Quantum Max Cut on a graph with 7 vertices and 9 edges

On 7 qubits, hᵢⱼ = (1 − SWAPᵢⱼ)/2 projects on a singlet. Bound the top eigenvalue λ of Σ hᵢⱼ over the 9 edges 1–2, 2–3, 2–4, 2–5, 2–6, 2–7, 5–6, 5–7, 6–7.

Bounds are rounded outwards (lower ones down, upper ones up). Percentages come from the printed bounds, and the share of λ that the matching achieves is rounded down.

Any state's score bounds λ from below. A maximum cut, {1,3,4,6,7} | {2,5}, misses 2–5, 6–7, and scores 7/2 as a product state. Singlets on the matching 2–7, 5–6 leave 1/4 on the other edges, and score 2 + 7/4 = 3.75.

From above, a star of d edges has Σh ≤ (d+1)/2, so the positive parts of 2⟨h⟩ − 1 form a fractional matching. Its dual, yᵢ + yⱼ ≥ 1 with y = 1 on {2} and 1/2 on {5,6,7} (0 elsewhere), gives λ ≤ (9 + 2.5)/2 = 5.75.

Squares of Hermitian operators are nonnegative, and expand by h² = h and {hᵢⱼ, hᵢₖ} = (hᵢⱼ + hᵢₖ − hⱼₖ)/2.
  (10 − 3(h₁₂ + h₂₃ + h₂₄ + h₂₅ + h₂₆ + h₂₇))² ≤ 100 − 28.5(h₁₂ + h₂₃ + h₂₄ + h₂₅ + h₂₆ + h₂₇) − 4.5(h₅₆ + h₅₇ + h₆₇) (non-edges dropped), weight 2
  (3 − 2(h₅₆ + h₅₇ + h₆₇))² = 9 − 6(h₅₆ + h₅₇ + h₆₇), weight 8
The weighted sum is ≥ 0, with constant 2×100 + 8×9 = 272. Dropping non-edges, each coefficient of −h should reach 57:
  1–2, 2–3, 2–4: 2×28.5 = 57
  2–5, 2–6, 2–7: 2×28.5 = 57
  5–6, 5–7, 6–7: 2×4.5 + 8×6 = 57
So λ ≤ 272/57 < 4.7720.

Diagonalization certifies 4.49999 ≤ λ ≤ 4.50001. Measured from the lower end, the stars are 28% off and these squares 6.0%. At level k of a hierarchy, a semidefinite program finds the best sum of squares of degree-k polynomials in Paulis or swaps:
  Pauli level 1 (5 moments): λ ≤ 6.0001, 33% off
  swap level 1 (15 moments): λ ≤ 4.50001, <0.001% off
  Pauli level 2 (15 moments): λ ≤ 4.50001, <0.001% off
  swap level 2 (23 moments): λ ≤ 4.50001, <0.001% off

Total spin 7/2 scores 0. For each lower total spin S, the top eigenvalue, and its bound from swap level 1 with ⟨hS²⟩ = S(S+1)⟨h⟩ imposed:
  S = 5/2, irrep [6,1], dimension 7 − 1 = 6: 3.5; bound 3.501
  S = 3/2, irrep [5,2], dimension 21 − 7 = 14: 4.5; bound 4.501
  S = 1/2, irrep [4,3], dimension 35 − 21 = 14: 4; bound 4.001
Only S = 3/2 has a bound reaching λ.

By the printed squares alone, the matching achieves 3.75/4.7720 ≥ 78.5% of λ.